Stretching zero-point energy of 1-bromo-1,1,2,2-tetrafluoroethane

Consider the 7 bonds of 1-bromo-1,1,2,2-tetrafluoroethane (SMILES FC(F)C(F)(F)Br), with the dihedral Br–C–C–H near 60°, leaving out all other motion: 1 is C–Br (1.962 Å, a = 1.58 Å⁻¹); 2 is C–C (1.542 Å, a = 1.83 Å⁻¹); 3 is C–F (1.350 Å, a = 2.08 Å⁻¹); 4 is C–F (1.344 Å, a = 2.08 Å⁻¹); 5 is C–F (1.338 Å, a = 2.13 Å⁻¹); 6 is C–F (1.333 Å, a = 2.14 Å⁻¹); 7 is C–H (1.103 Å, a = 1.94 Å⁻¹). With Δrᵢ a bond's extension and aᵢ its Morse parameter, let xᵢ = aᵢΔrᵢ ∈ ℝ, pᵢ = −i∂/∂xᵢ and yᵢ = 1 − exp(−xᵢ). Wilson's kinetic matrix and B3LYP/def2-SVP force constants, rounded and without couplings under 0.4%, give symmetric matrices g and f. In cm⁻¹, H = p·gp + y·fy, with

p·gp = 4.04p₁² + 9.41p₂² + 9.92(p₃² + p₄²) + 10.4p₅² + 10.5p₆² + 68.2p₇² − 2.8p₁p₂ − 3.1p₁p₅ − 3.2p₁p₆ − 3.3p₂p₃ − 3.6p₂p₄ − 3.5(p₂p₅ + p₂p₇) − 3.8(p₂p₆ + p₃p₇) − 3.9(p₃p₄ + p₄p₇) − 4.1p₅p₆,
y·fy = 25600y₁² + 31700y₂² + 37000y₃² + 38100y₄² + 35500y₅² + 36000y₆² + 35300y₇² + 2600(y₁y₂ + y₃y₇ + y₄y₇) + 690y₁y₃ + 910y₁y₄ + 7900(y₁y₅ + y₁y₆) + 4600(y₂y₃ + y₂y₄) + 3500y₂y₅ + 3400y₂y₆ + 530y₂y₇ + 9400y₃y₄ + 840y₃y₅ + 810y₃y₆ + 590y₄y₅ + 780y₄y₆ + 9000y₅y₆ + 310y₅y₇.

Bound its lowest eigenvalue E. All claims are about this model, not about experiment.

Bounds, including any figure marked "at least", are rounded outwards (lower ones down, upper ones up); within lower bounds, ε and d·η/2 are rounded up. The percentages below come from the printed numbers.

Uncoupled, each bond would be a Morse oscillator with energy √(gᵢᵢfᵢᵢ) − gᵢᵢ/4, in all 320.586 + 543.813 + 603.358 + 612.298 + 605.018 + 612.192 + 1534.549 = 4831.814. Since |2gᵢⱼpᵢpⱼ| ≤ ε(gᵢᵢpᵢ² + gⱼⱼpⱼ²) for ε = |gᵢⱼ|/√(gᵢᵢgⱼⱼ), and likewise for f, paying for the cross terms leaves the shares (0.286, −0.025, 0.558, 0.541, 0.386, 0.365, 0.781) of the gᵢᵢ and (0.664, 0.707, 0.734, 0.736, 0.663, 0.669, 0.915) of the fᵢᵢ. With a share that is negative, this way of separating the bonds gives no useful bound.

Completing a square with any vector field F(x) gives p·gp ≥ div F − F·g⁻¹F. Take F = N(y − η) for a matrix N with diagonal d, so that div F = Σdᵢ(1 − yᵢ), and put η = f⁻¹d/2. What remains is a quadratic form, and

E ≥ tr N − d·η/2 whenever f − Nᵀg⁻¹N ⪰ 0.

For N = diag(169, 257.3, 475.2, 475, 416.5, 413, 1436.4) that matrix has the pivots 15700, 21100, 11200, 11600, 11300, 8980, 4.63, and E ≥ 3642.4 − 19.04. The choice N = √(gf) makes the matrix vanish. Its trace is half the sum of the harmonic frequencies 525.5, 931.0, 1140.2, 1245.1, 1249.0, 1273.2, 3100.4, which before their rounding is at least 4732.16. It has d = (290.15, 518.45, 590.91, 599.35, 588.55, 595.15, 1549.62) and η = (0.00312, 0.00629, 0.00592, 0.00587, 0.00657, 0.00667, 0.0214), whose unrounded values give d·η/2 ≤ 26.13.

From above, take the product of exp(−bᵢ(1 − mᵢ)xᵢ + bᵢyᵢ), with b = (79.6, 58.04, 61.07, 61.97, 58.42, 58.55, 22.75) and means ⟨y⟩ = m = (0.00366, 0.00667, 0.00607, 0.00602, 0.00674, 0.00685, 0.0215). Its energy is 2404.16 (kinetic) + 2404.38 (variances) + 26.97 (m·fm). Ritz's method multiplies it by polynomials in y. Each distance below is to the best opposite bound, 4706.03 or 4706.51, relative to the anharmonic correction 26.13.

method | bound | distance | time
N diagonal | ≥ 3623.36 | 4150% | 50 ms
N on bonds that meet (31 entries) | ≥ 4692.9 | 52% | 60 ms
N full (49 entries) | ≥ 4706.03 | 1.8% | 40 ms
degree 0 (1 function) | ≤ 4835.6 | 496% | 60 ms
degree 2 (36 functions) | ≤ 4722.3 | 62% | 60 ms
degree 4 (330 functions) | ≤ 4708.7 | 10% | 70 ms
degree 6 (1716 functions) | ≤ 4706.79 | 2.9% | 100 ms
degree 8 (6435 functions) | ≤ 4706.51 | 1.8% | 500 ms

So 4706.03 ≤ E ≤ 4706.51 for 1-bromo-1,1,2,2-tetrafluoroethane, and the uncoupled value is too high by at least 120.

Forcing some entries of N to zero, and maximizing its trace again, shows what the 5 kinds of pair with the largest |NᵢⱼNⱼᵢ| are worth; the loss is the fall in the lower bound. Couplings are relative to the geometric mean of the diagonal, and the correlation of the y's is the Ritz state's.

pairs | bonds | in g | in f | correlation | loss
(1,2) | C–Br, C–C | −0.227 | 0.046 | −0.149 | 99
(2,6) | C–C, C–F | −0.191 | 0.050 | −0.121 | 93
(2,5) | C–C, C–F | −0.177 | 0.052 | −0.115 | 83
(2,4) | C–C, C–F | −0.186 | 0.066 | −0.127 | 72
(2,3) | C–C, C–F | −0.171 | 0.067 | −0.120 | 62

For other masses, recalculate the full N, and the Ritz value at degree 8 with b and m adapted to the new g. A deuteron on bond 7 makes g₇₇ = 36.75 and 4296.79 ≤ E ≤ 4297.29.

Gaps and ratios use the printed bounds unless stated. Intermediate decimals and uncertified values are each rounded from full precision. The final lower bound is that of the full N, kept to eight decimals.